Carrying a lower bound's operators from one geometry to the next: one N=O bond and two lone pairs of nitrosomethane

Nitrosomethane (CH₃NO, SMILES CN=O). Its heavy atoms lie in the xy plane. Bond lengths in Å: N–O 1.21. We keep 8 electrons in 6 localized RHF/6-31G* orbitals, and freeze the other 16. Filled in the mean field: 1 = sp(O), 2 = σ(N–O), 3 = p(O), 4 = πz(N–O). Empty: 5 = πz*(N–O), 6 = σ*(N–O).

Let a_p and b_p remove an up and a down electron from orbital p, and E_pq = a_p†a_q + b_p†b_q. Then H = Σ h_pq E_pq + ½ Σ (pq|rs) (E_pq E_rs − δ_qr E_ps) is defined by these rounded integrals, with h_pq = h_qp and (pq|rs) = (qp|rs) = (rs|pq). Any others are set to zero. That can drop small repulsion integrals, apart from their mean field, which we add to h. With that and the rounding, this H is only a model of the active space. Energies are in millihartree.
h11 = −5384, h22 = −5779, h33 = −5097, h44 = −4576, h55 = −3958, h66 = −4159, h12 = −366, h16 = 106, h23 = 3, h26 = 715, h36 = −14, h45 = 776
(11|11) = 875, (11|22) = 564, (11|33) = 744, (11|44) = 569, (11|55) = 509, (11|66) = 572, (22|22) = 928, (22|33) = 660, (22|44) = 644, (22|55) = 617, (22|66) = 810, (33|33) = 793, (33|44) = 579, (33|55) = 516, (33|66) = 623, (44|44) = 582, (44|55) = 561, (44|66) = 608, (55|55) = 610, (55|66) = 621, (66|66) = 777
(12|12) = 18, (13|13) = 124, (14|14) = 66, (15|15) = 59, (16|16) = 48, (23|23) = 55, (24|24) = 70, (25|25) = 26, (26|26) = 200, (34|34) = 25, (35|35) = 16, (36|36) = 34, (45|45) = 178, (46|46) = 32, (56|56) = 41
(11|16) = 64, (11|26) = −157, (11|36) = 4, (11|45) = −204, (22|12) = 24, (22|16) = −80, (22|26) = −39, (22|45) = −29, (33|12) = 36, (33|16) = −11, (33|26) = −163, (33|36) = 6, (33|45) = −165, (44|12) = 21, (44|16) = −35, (44|26) = −48, (44|45) = −60, (55|12) = 4, (55|16) = −40, (55|26) = 21, (55|45) = 26, (66|12) = 10, (66|16) = −59, (66|26) = −17, (66|45) = −13
(12|16) = −18, (12|26) = −33, (12|45) = −23, (13|23) = 48, (13|36) = −30, (14|15) = −61, (14|24) = 33, (14|25) = −17, (14|46) = −18, (14|56) = 15, (15|24) = −35, (15|25) = 9, (15|46) = 10, (15|56) = −20, (16|26) = −19, (16|45) = −26, (23|36) = −36, (24|46) = −6, (24|56) = 47, (25|46) = 28, (25|56) = 6, (26|45) = 146, (34|35) = −19

E₀ is the lowest energy of this finite-basis H for 8 electrons with total spin 0. ⟨H⟩ is linear in the moments γ_pq = ⟨E_pq⟩ and Γ(pq|rs) = ⟨E_pq E_rs⟩ − δ_qr γ_ps, the spin-free one- and two-electron reduced density matrices (RDMs). As H is real, we can take the state to be real, with γ_pq = γ_qp and Γ(pq|rs) = Γ(rs|pq) = Γ(qp|sr). Minimizing ⟨H⟩ over all values of the moments that meet a chosen set of necessary conditions is a semidefinite program, and gives a lower bound (the variational 2-RDM method, or bootstrap).

Our operators are the excitations E_pq, the triplet excitations M_pq = √6 b_p†a_q, the singlet pairs S_pq = b_q a_p + b_p a_q, the triplet pairs T_pq = √6 a_q a_p, the hole pairs S† and T†, and c_p = √2 a_p and c†. The square roots only clear fractions. Averaging a state over all directions of its spin leaves γ and Γ unchanged, so we always do so, for trial states too. Then γ and Γ determine the averages of our operators' products. Normal ordering gives
⟨E_pq†E_rs⟩ = δ_pr γ_qs + Γ(qp|rs)
⟨M_pq†M_rs⟩ = 3δ_pr γ_qs − Γ(qp|rs) − 2Γ(qs|rp)
⟨S_pq†S_rs⟩ = Γ(pr|qs) + Γ(ps|qr)
⟨T_pq†T_rs⟩ = Γ(pr|qs) − Γ(ps|qr)
For holes, add 2δ_pq w_rs + 2δ_rs w_pq − δ_ps w_rq − δ_rq w_ps to each Γ(pq|rs), where w = δ − γ.

The N-representability conditions that we impose are:
- Sum rules, two for the number of electrons and one for the total spin: Σ γ_pp = 8, Σ_r Γ(pq|rr) = 7γ_pq and Σ_r Γ(pr|rq) = −2γ_pq.
- Box bounds: 0 ≤ γ_pp ≤ 2, 0 ≤ Γ(pp|qq) ≤ 4, and any other γ is within ±1 and Γ within ±2.
- ⟨A†A⟩ ≥ 0 for each single operator A above.
- The square O†O has ⟨O†O⟩ ≥ 0 for every real combination O of the operators in a chosen basis, so that their moment matrix ⟨A†B⟩ is positive semidefinite. It has a block for each type of operator, and the constant 1 counts as type E. Complete blocks give the P (S, T), Q (S†, T†) and G (E, M) conditions.

This H is small enough to diagonalize, so we do that first. To make a trial state, we take the main kets of the exact lowest state, and optimize and round their amplitudes. This trial state, which we don't normalize, gives an upper bound. In its kets, pq creates the singlet pair a_p†b_q† + a_q†b_p†, and pp creates a_p†b_p†.
ψ = 200|11 22 33 44⟩ − 38|11 22 33 55⟩ − 13|11 33 44 66⟩ − 8|11 26 33 45⟩ + 7|11 22 33 45⟩ + 5|11 24 33 56⟩ − 5|22 33 44 55⟩ + 4|11 33 55 66⟩ + 4|16 22 33 45⟩ − 3|11 22 33 66⟩ − 3|11 22 44 66⟩ − 3|12 33 44 66⟩ − 3|22 33 44 66⟩ + 2|11 26 33 55⟩ + |12 33 55 66⟩
Its energy is U ≈ −24250.996, and its correlation energy, counted from its first ket, is 81. The orbitals hold 2.00, 1.98, 2.00, 1.91, 0.09 and 0.02 electrons. By the gap we mean U minus the lower bound, and by a gain or loss a rise or fall of the lower bound. We also solve with complete blocks beforehand, and use that bound and E₀ to judge our progress and decide when to stop.

We start from 93 operators, and add 5 by a quick search that, after each solve, takes the candidate with the highest estimated gain per operator. That gives this basis:
Complete blocks: c, c†
Block E: all but E12, E14, E15, E21, E23, E32, E34, E35, E36, E41, E43, E51, E53, E61 and E63
Block M: all but M14, M15, M16, M21, M23, M32, M34, M35, M36, M41, M43, M51, M53, M61 and M63
Block S: all but S12, S14, S15, S16, S23, S34, S35 and S36
Block S†: all but S14†, S15†, S23†, S34†, S35† and S36†
Block T: T13, T24, T25, T26, T45, T46, T56
Block T†: T13†, T15†, T24†, T25†, T26†, T45†, T46†, T56†
The bound is then −24551.

At each step we look for single operators or small groups that would rule out the current minimizer, and shortlist them, mainly by cheap estimates that use ψ. We try each candidate by solving again, and keep the one that raises the bound most per operator. Those that we show or work through are picked afterwards: the winner, and a sample that favours large gains and violations. Choices are made before rounding, and ties or very near ties are broken arbitrarily. Gains, losses and computed bounds follow from the rounded gaps, so a very small gain or loss shows as zero. Moments, matrix entries, weights and other diagnostics are each rounded from unrounded values, so they can disagree in the last digits, or show as zero when small. Numbers are computed in floating point unless they are called proved. Proved bounds are rounded outwards, and the windows between them come from the printed numbers, as do percentages. By the minimizer we mean the optimal moments, taken near their analytic centre if they aren't unique.

In tables, O combines the new operators, and perhaps some already in the basis, so that its square has a negative average at the minimizer.

Steps 1 to 6, showing only what we keep:
step | gap | add | O | ⟨O†O⟩ | in ψ | gain
1 | 300 | E14 | E14 + E56 | −3.9 | 0.03 | 163
2 | 137.2 | S14† | S14† − S25† | −2.8 | 0.01 | 68.8
3 | 68.4 | S36† | S33† + S36† | −8.7 | <0.01 | 35.1
4 | 33.3 | E15 | E15 − E24 | −1.3 | 0.03 | 20.4
5 | 12.91 | E61 | E26 − 0.9 E16 + 0.8 E45 + 0.3 E54 + 0.2 E62 − 0.1 E61 | −0.020 | 0.018 | 4.99
6 | 7.92 | E51 | E15 + 0.9 E46 + 0.1 E51 + 0.1 E64 | −0.016 | 0.016 | 1.37

With 6 operators added, the gap is 6.55. We stop here, and accept this gap against the 3.82 that complete blocks would leave. We try removing each operator in turn, and drop 41 that add little. We keep these, with a gap of 6.87:
Block E: all but E12, E21, E23, E31, E32, E33, E34, E35, E36, E41, E43, E53 and E63
Block M: M11, M12, M22, M26, M44, M45, M54, M55, M62, M66
Block S: S11, S22, S33, S44, S55, S66
Block S†: all but S15†, S23†, S34†, S35† and S46†
Block T†: T15†, T24†, T25†, T26†, T45†
Block c†: c2†, c3†

The dual solution is a certificate: it writes ⟨H⟩ as the bound plus nonnegative terms, such as weighted squares. A term's slack is its value in ψ, so the slacks add up to the gap and show where the bound, or ψ, falls short. In a tight certificate, an operator's square can therefore have a large weight only if the operator nearly annihilates ψ. A certificate's split into squares isn't unique, so squares that we quote in different places can come from different splits.

The sum-of-squares certificate for the conditions that we chose, rounded to rational numbers and verified in exact arithmetic, proves E₀ ≥ −24257.88. These are some of its main squares:
weight | operator | slack
619 | E26 + 0.27 E45 + 0.23 E55 − 0.64 + … | 0.9
176 | E45 + 0.41 E66 + 0.38 E22 − 0.95 + … | 1.0
145 | M22 + 0.67 M66 + 0.62 M44 + 0.59 M12 + … | 0.4
47 | M26 + 0.66 M45 + 0.53 M12 − 0.37 M66 + … | 0.2
Since E26 puts an electron into the nearly full σ(N–O), it nearly annihilates ψ, and its square averages to only 0.030 there.
The sum E22 + E66 counts the electrons in σ(N–O) and σ*(N–O) together, and that number fluctuates much less than its parts: its variance is 0.0045 in ψ, against 0.035 for E66 alone.
Since M26 puts an electron into the nearly full σ(N–O), it nearly annihilates ψ, and its square averages to only 0.031 there.

With the trial state, we have proved −24257.88 ≤ E₀ ≤ −24250.99, a window of 6.89, or 8.5% of ψ's correlation energy. Our earlier diagonalization gave E₀ ≈ −24251.89, so the lower bound is off by 5.99 and the upper by 0.90.

The next geometry: 8 electrons in 6 orbitals of nitrosomethane with its N–O bond stretched to 1.95 Å. The orbitals are now 1 = s(O), 2 = σ(N–O), 3 = p(O), 4 = pz(O), 5 = pz(N), 6 = σ*(N–O). We number each geometry's orbitals to match the last as well as we can, by their names, integrals and mean-field density, and carry each operator over by those numbers. H now has these integrals:
h11 = −5375, h22 = −3415, h33 = −4702, h44 = −4663, h55 = −2613, h66 = −4518, h12 = −161, h13 = −6, h16 = 128, h23 = −7, h26 = 644, h45 = 259
(11|11) = 797, (11|22) = 365, (11|33) = 762, (11|44) = 751, (11|55) = 263, (11|66) = 716, (22|22) = 684, (22|33) = 358, (22|44) = 361, (22|55) = 589, (22|66) = 449, (33|33) = 787, (33|44) = 699, (33|55) = 261, (33|66) = 671, (44|44) = 764, (44|55) = 269, (44|66) = 663, (55|55) = 704, (55|66) = 342, (66|66) = 720
(12|12) = 19, (13|13) = 156, (14|14) = 152, (15|15) = 3, (16|16) = 136, (23|23) = 6, (24|24) = 8, (25|25) = 47, (26|26) = 111, (34|34) = 38, (36|36) = 36, (45|45) = 15, (46|46) = 35, (56|56) = 10
(11|12) = 3, (11|16) = 12, (11|26) = −150, (11|45) = −69, (22|12) = 13, (22|13) = 3, (22|16) = −64, (22|23) = 2, (22|26) = 113, (22|45) = 26, (33|12) = 9, (33|16) = −9, (33|26) = −135, (33|45) = −61, (44|12) = 9, (44|16) = −10, (44|26) = −131, (44|45) = −69, (55|16) = −43, (55|26) = 135, (55|45) = 46, (66|12) = 12, (66|16) = −22, (66|26) = −110, (66|45) = −47
(12|16) = −48, (12|26) = −8, (13|23) = 4, (13|36) = −9, (14|15) = −21, (14|24) = 6, (14|25) = 7, (14|46) = −9, (15|25) = −3, (16|26) = −7, (16|45) = −6, (23|36) = −13, (24|25) = 9, (24|46) = −13, (24|56) = 5, (25|56) = 20, (26|45) = 33, (34|35) = −5, (46|56) = −4

As before, we first diagonalize H, solve with complete blocks, and make a trial state:
ψ = 50|11 22 33 44⟩ + 41|11 22 33 45⟩ − 36|11 26 33 45⟩ − 13|11 25 33 46⟩ − 12|11 26 33 44⟩ − 6|11 22 33 55⟩ − 6|11 33 44 66⟩ − 5|11 33 45 66⟩ + 4|11 33 55 66⟩ − 3|11 33 44 55⟩ + 3|16 22 33 45⟩ − 3|22 33 44 66⟩ + 2|11 26 33 55⟩ + 2|16 22 33 44⟩
Its energy is U ≈ −20960.272, and its correlation energy, counted from its first ket, is 108. The orbitals hold 1.99, 1.56, 2.00, 1.27, 0.73 and 0.44 electrons, each rounded separately.

With the same 63 operators, the bound is −20995.6 and the gap is 35.3. This is what removing some of them would lose, for the last H and for this one:
operator | loss before | loss now
E26 | 216.2 | 337
E45 | 206.8 | 97.4
M22 | 123.3 | 29.6
M44 | 5.04 | 3.3
M45 | 5.98 | 5.2
S33 | 0.57 | 0.0
S11† | 365 | 579
S24† | 1.99 | 3.0

Step 1. The gap is 35.3. We try 30 candidates, and show 9.
Slack in each block or other part of the certificate, leaving out any that rounds to zero: box bounds 8.0, single operators 0.3, E 15.3, M 2.8, S 0.6, S† 5.0, T† 1.5, c† 1.8.
Terms with most slack, taking at most one from each block: 4.0(2 + Γ(22|23)) has 8; the square of E22 + 0.99 E55 + 0.69 E26 − 2.22 + … with weight 310 has 7.
(a) The minimizer has Γ(22|23) = −2 (0.00 in ψ; coefficient 4 in ⟨H⟩, counting every term with this moment), γ22 = 1.54, γ23 = 0.28, γ33 = 1.83, Γ(22|22) = 1.11, Γ(22|33) = 2.89 and Γ(23|32) = −1.42. For O = M22 − M23,
⟨O†O⟩ = [3γ22 − 3Γ(22|22)] + [3γ33 − 2Γ(22|33) − Γ(23|32)] − 2[3γ23 − 3Γ(22|23)] = 1.29 + 1.13 − 13.68 = −11.26, against 2.5 in ψ.
Adding M23 gains 8.4.
(b) For O = M32 − 0.9 M22,
⟨O†O⟩ = [3γ22 − 2Γ(22|33) − Γ(23|32)] + 0.81[3γ22 − 3Γ(22|22)] + 5.4Γ(22|23) = 0.26 + 1.04 − 10.80 = −9.50, against 1.0 in ψ.
Adding M32 gains 7.2.
(c) For O = S22† + S23†,
⟨O†O⟩ = [4 − 4γ22 + 2Γ(22|22)] + [2 − γ22 − γ33 + Γ(22|33) + Γ(23|32)] + 2[2Γ(22|23) − 2γ23] = 0.06 + 0.10 − 9.12 = −8.96, against 0.04 in ψ.
Adding S23† gains 9.8.
Gains from other candidates: E23 → 8.0; E32 → 9.4; M23, M32 and M33 → 10.2; M24 and M34 → 0.0; S23 → 4.3; S35† → 0.0.
We keep S23†, which puts a singlet pair into σ(N–O) and p(O).

Step 2. The gap is 25.50. We try 29 candidates, and show 11.
Terms with most slack: the square of E22 + 0.99 E55 + 0.7 E26 − 2.15 + … with weight 298 has 7; the square of S11† + 0.33 S16† + 0.32 S33† + 0.25 S44† + … with weight 132 has 3.8; the square of T26† + 0.3 T45† with weight 18 has 1.8.
(a) The minimizer has γ44 = 1.35 (1.27 in ψ) and γ45 = 0.436 (0.467 in ψ; coefficient 518 in ⟨H⟩). For A = T14† and B = T15†,
⟨A†A⟩ = 6 − 3γ11 − 3γ44 + Γ(11|44) − Γ(14|41) = 0
⟨A†B⟩ = −3γ45 + Γ(11|45) − Γ(14|51) = 0.019, ⟨B†B⟩ = 6 − 3γ11 − 3γ55 + Γ(11|55) − Γ(15|51) = 0.021
So O = A − 0.6B has ⟨O†O⟩ = −0.015, against 0.014 in ψ.
Adding T14† gains 0.68.
(b) The minimizer has Γ(26|54) = 0.27 (−0.06 in ψ; coefficient 66 in ⟨H⟩) and Γ(26|44) = −0.48 (−0.61 in ψ; coefficient −262 in ⟨H⟩). For A = S24†, B = S46† and C = S25†,
⟨A†A⟩ = 2 − γ22 − γ44 + Γ(22|44) + Γ(24|42) = 0.39
⟨A†B⟩ = −γ26 + Γ(24|46) + Γ(26|44) = 0.50, ⟨B†B⟩ = 2 − γ44 − γ66 + Γ(44|66) + Γ(46|64) = 0.38
⟨A†C⟩ = −γ45 + Γ(22|45) + Γ(24|52) = −0.16, ⟨B†C⟩ = Γ(24|56) + Γ(26|54) = 0.08, ⟨C†C⟩ = 2 − γ22 − γ55 + Γ(22|55) + Γ(25|52) = 0.10
So O = A − B + 0.8C has ⟨O†O⟩ = −0.55, against 0.045 in ψ.
Adding S46† gains 5.12.
(c) The minimizer has γ44 = 1.35 (1.27 in ψ) and Γ(22|45) = 0.65 (0.82 in ψ; coefficient 52 in ⟨H⟩). For A = T24†, B = T25† and C = T46†,
⟨A†A⟩ = 6 − 3γ22 − 3γ44 + Γ(22|44) − Γ(24|42) = 0.15
⟨A†B⟩ = −3γ45 + Γ(22|45) − Γ(24|52) = −0.28, ⟨B†B⟩ = 6 − 3γ22 − 3γ55 + Γ(22|55) − Γ(25|52) = 0.98
⟨A†C⟩ = 3γ26 + Γ(24|46) − Γ(26|44) = −0.54, ⟨B†C⟩ = Γ(24|56) − Γ(26|54) = −0.46, ⟨C†C⟩ = 6 − 3γ44 − 3γ66 + Γ(44|66) − Γ(46|64) = 1.64
So O = A + 0.4B + 0.4C has ⟨O†O⟩ = −0.23, against 0.31 in ψ.
Adding T46† gains 1.09.
Gains from other candidates: E32 → 1.13; E34 → 0.00; M32 → 0.93; M36 → 0.01; M42, M46 and M56 → 3.17; M61 → 0.46; S23, S26 and S36 → 0.30; c1† → 0.38.
We keep S46†, which puts a singlet pair into pz(O) and σ*(N–O).

With 2 operators added, the gap is 20.38. We stop here, and accept this gap against the 13.76 that complete blocks would leave. We try removing each operator in turn, and drop 11 that add little. We keep these, with a gap of 21.85:
Block E: all but E12, E21, E23, E31, E32, E33, E34, E35, E36, E41, E43, E51, E53 and E63
Block M: M11, M12, M22, M45, M54, M55, M62, M66
Block S: S44, S55
Block S†: all but S15†, S34†, S35† and S56†
Block T†: T15†, T25†
Block c†: c2†, c3†

The sum-of-squares certificate for the conditions that we chose, rounded to rational numbers and verified in exact arithmetic, proves E₀ ≥ −20982.13. These are some of its main squares:
weight | operator | slack
335 | E55 + 0.9 E22 + 0.61 E26 − 2 + … | 4.7
165 | S11† + 0.24 S33† + 0.23 S44† + 0.19 S66† + … | 3.0
44 | E25 + 0.49 E56 + 0.39 E52 + 0.24 E42 + … | 1.5
17 | M45 + 0.6 M11 + 0.5 M22 − 0.39 M62 + … | 1.0

With the trial state, we have proved −20982.13 ≤ E₀ ≤ −20960.27, a window of 21.86, or 20% of ψ's correlation energy. Our earlier diagonalization gave E₀ ≈ −20962.46, so the lower bound is off by 19.67 and the upper by 2.19.

The next geometry: two empty orbitals and four lone pairs of nitrosomethane with its N–O bond stretched to 2.85 Å. The orbitals are now 1 = s(O), 2 = p(N), 3 = p(O), 4 = pz(O), 5 = pz(N), 6 = p′(O). H now has these integrals:
h11 = −5166, h22 = −2231, h33 = −4512, h44 = −4512, h55 = −2146, h66 = −4507, h12 = −16, h13 = −4, h16 = 50, h23 = −3, h26 = 200, h45 = 29
(11|11) = 795, (11|22) = 193, (11|33) = 769, (11|44) = 769, (11|55) = 181, (11|66) = 764, (22|22) = 657, (22|33) = 190, (22|44) = 190, (22|55) = 616, (22|66) = 207, (33|33) = 801, (33|44) = 721, (33|55) = 179, (33|66) = 717, (44|44) = 801, (44|55) = 179, (44|66) = 717, (55|55) = 716, (55|66) = 193, (66|66) = 792
(13|13) = 157, (14|14) = 157, (16|16) = 154, (25|25) = 33, (26|26) = 10, (34|34) = 40, (36|36) = 40, (46|46) = 40
(11|26) = −47, (11|45) = −8, (22|13) = 2, (22|16) = −25, (22|26) = 49, (22|45) = 3, (33|26) = −43, (33|45) = −7, (44|26) = −43, (44|45) = −8, (55|12) = −2, (55|16) = −22, (55|26) = 47, (55|45) = 4, (66|16) = −3, (66|26) = −48, (66|45) = −7
(12|16) = −12, (14|15) = −2, (23|36) = −3, (24|46) = −3, (25|56) = 4

As before, we first diagonalize H, solve with complete blocks, and make a trial state:
ψ = 100|11 26 33 45⟩ + 50|11 25 33 46⟩ − 20|11 22 33 45⟩ + 5|11 33 45 66⟩ + 3|11 26 33 44⟩ − |16 22 33 45⟩
Its energy is U ≈ −19342.721. The orbitals hold 2.00, 1.02, 2.00, 1.00, 1.00 and 0.98 electrons.

With the same 54 operators, the bound is −19351.26 and the gap is 8.54. This is what removing some of them would lose, for the last H and for this one:
operator | loss before | loss now
E15 | 1.67 | 0.14
E54 | 51.3 | 0.40
M45 | 7.69 | 0.32
S22† | 133.0 | 7.61
S26† | 267.5 | 65.0
S33† | 595 | 486
S44† | 392 | 411
T15† | 0.53 | 0.08

Step 1. The gap is 8.54. We try 30 candidates, and show 10.
Terms with most slack: the square of c3† + 0.9 c2† with weight 3.3 has 2.6; the square of E52 + 0.87 E25 + 0.41 E42 + 0.35 E56 + … with weight 4.8 has 1.5.
(a) The minimizer has Γ(22|23) = 0.98 (0.00 in ψ; coefficient 0 in ⟨H⟩), Γ(23|33) = 0.90 (0.00 in ψ; coefficient 0 in ⟨H⟩), Γ(33|33) = 0.37 (2.00 in ψ), Γ(22|22) = 0.02, Γ(22|33) = 1.18, Γ(23|23) = 0.00 and Γ(23|32) = −0.10. For O = S22 − S23 + 0.7 S33,
⟨O†O⟩ = 2Γ(22|22) + [Γ(22|33) + Γ(23|32)] + 0.98Γ(33|33) − 4Γ(22|23) + 2.8Γ(23|23) − 2.8Γ(23|33) = 0.04 + 1.08 + 0.36 − 3.92 + 0.00 − 2.52 = −4.96, against 3.1 in ψ.
Adding S22, S23 and S33 gains 3.37, and separately they gain 0.18, 0.00 and 0.00.
(b) The minimizer has γ23 = 0.90 (0.00 in ψ; coefficient −6 in ⟨H⟩), γ33 = 1.18 (2.00 in ψ) and γ22 = 1.00. For O = E22 − E23,
⟨O†O⟩ = [γ22 + Γ(22|22)] + [γ33 + Γ(23|32)] − 2[γ23 + Γ(22|23)] = 1.02 + 1.08 − 3.76 = −1.66, against 2.1 in ψ.
Adding E23 gains 2.90.
Gains from other candidates: E34 → 0.00; E36 → 0.00; E53 → 0.00; M13 → 0.00; M26 → 0.68; M32 → 1.84; S34† → 0.00; T46† → 0.16.
We keep E23, which moves an electron from p(O) to p(N). The new certificate has E23 in the square of E22 − 0.39 E13 − 0.2 E23 − 1.06 + …, with weight 14.

Step 2. The gap is 5.64. We try 31 candidates, and show 11.
Terms with most slack: the square of E22 + 0.98 E55 + 0.15 E26 − 2.15 + … with weight 397 has 1.3; the square of M12 − 0.94 M62 − 0.58 M45 + 0.54 M11 + … with weight 0.79 has 0.6; the square of S11† + 0.43 S16† + 0.35 S66† + 0.3 S33† + … with weight 59 has 0.38.
(a) The minimizer has Γ(23|44) = 0.85 (0.00 in ψ; coefficient 0 in ⟨H⟩) and Γ(23|62) = −0.92 (0.00 in ψ; coefficient 0 in ⟨H⟩). For A = E32, B = E22, C = E44 and D = E62,
⟨A†A⟩ = γ22 + Γ(23|32) = 0.87
⟨A†B⟩ = Γ(22|23) = 0.25, ⟨B†B⟩ = γ22 + Γ(22|22) = 1.04
⟨A†C⟩ = Γ(23|44) = 0.85, ⟨B†C⟩ = Γ(22|44) = 1.53, ⟨C†C⟩ = γ44 + Γ(44|44) = 2.44
⟨A†D⟩ = Γ(23|62) = −0.92, ⟨B†D⟩ = Γ(22|26) = −0.20, ⟨C†D⟩ = Γ(26|44) = −0.27, ⟨D†D⟩ = γ22 + Γ(26|62) = 1.29
So O = A + 0.9B − 0.8C + 0.6D has ⟨O†O⟩ = −0.44, against 0.51 in ψ.
Adding E32 gains 1.04.
(b) The minimizer has Γ(24|56) = −0.88 (0.00 in ψ; coefficient 0 in ⟨H⟩), γ55 = 0.98, γ66 = 1.00, Γ(22|66) = 0.95, Γ(26|54) = 0.86, Γ(26|62) = 0.29, Γ(44|55) = 1.41 and Γ(45|54) = −0.18. For O = M45 − 0.8 M26,
⟨O†O⟩ = [3γ55 − 2Γ(44|55) − Γ(45|54)] + 0.64[3γ66 − 2Γ(22|66) − Γ(26|62)] + 1.6[2Γ(24|56) + Γ(26|54)] = 0.30 + 0.52 − 1.44 = −0.62, against 0.80 in ψ.
Adding M26 gains 0.82.
(c) The minimizer has Γ(22|23) = 0.246 (0.00 in ψ; coefficient 0 in ⟨H⟩), Γ(22|22) = 0.048, Γ(22|33) = 1.50 and Γ(23|32) = −0.13. For O = S22 − 0.3 S23,
⟨O†O⟩ = 2Γ(22|22) + 0.09[Γ(22|33) + Γ(23|32)] − 1.2Γ(22|23) = 0.096 + 0.123 − 0.295 = −0.076, against 0.20 in ψ.
Adding S22 and S23 gains 0.43, and separately they gain 0.09 and 0.04.
Gains from other candidates: E34 → 0.00; E35 → 0.00; E36 → 0.33; M32 → 0.33; S22 and S26 → 0.84; T23† and T26† → 0.40; T26† and T36† → 0.15; T34† → 0.00.
We keep E32, which moves an electron from p(N) to p(O).

Step 3. The gap is 4.60. We try 29 candidates, and show 8.
add | O | ⟨O†O⟩ | in ψ | gain
E63 | E63 + 0.9 E66 | −2.1 | 1.8 | 0.19
M26 | M45 − 0.8 M26 | −0.63 | 0.80 | 0.66
M32 | M32 − 0.9 M62 | −5.0 | 0.52 | 0.06
M36 | M36 − 0.7 M66 − 0.6 M22 | −4.6 | 0.85 | 0.09
M36, M44, M63 | M36 + 0.9 M44 + 0.8 M55 + 0.7 M63 | −10 | 2.9 | 0.11
S36, S66 | S66 + 0.9 S36 | −3.0 | 0.80 | 0.22
S34† | S34† − S46† | −3.6 | 0.03 | 0.00
c6† | c3† − 0.7 c6† | −0.56 | 0.50 | 0.05
We keep M26, which moves an electron from p′(O) to p(N) and flips its spin.

With 3 operators added, the gap is 3.94. We stop here, and accept this gap against the 2.074 that complete blocks would leave. We try removing each operator in turn, and drop 11 that add little. We keep these, with a gap of 4.05:
Block E: all but E12, E21, E31, E33, E34, E35, E36, E41, E43, E51, E53, E61, E63, E64 and E65
Block M: M26, M45, M54, M62, M66
Block S†: all but S15†, S34†, S35† and S56†
Block T†: T15†, T25†

The sum-of-squares certificate for the conditions that we chose, rounded to rational numbers and verified in exact arithmetic, proves E₀ ≥ −19346.78. These are some of its main squares:
weight | operator | slack
478 | E22 + 0.97 E55 + 0.14 E26 − 2.07 + … | 0.99
137 | S11† + 0.29 S44† + 0.29 S33† + 0.28 S66† + … | 0.17
42 | S46† − 0.11 S24† − 0.05 S25† | 0.03
16 | E25 + 0.96 E52 + 0.14 E56 − 0.07 E24 + … | 0.15
To see why E55 and the constant go together, note that E55|11 26 33 45⟩ = |11 26 33 45⟩. So this ket of ψ is annihilated by E55 − 1. Its square averages to 0.001 in ψ, against 1.0 for E55 alone.

With the trial state, we have proved −19346.78 ≤ E₀ ≤ −19342.72, a window of 4.06. Our earlier diagonalization gave E₀ ≈ −19342.89, so the lower bound is off by 3.89 and the upper by 0.17.

Here is a summary, with the gap that each H has if we give it the final basis, or complete blocks:
N–O in Å | gap at first | added | dropped | kept | gap then | with the final basis | with complete blocks
1.21 | 300 | 6 | 41 | 63 | 6.87 | 267.3 | 3.82
1.95 | 35.3 | 2 | 11 | 54 | 21.85 | 31.2 | 13.76
2.85 | 8.54 | 3 | 11 | 46 | 4.05 | 4.05 | 2.074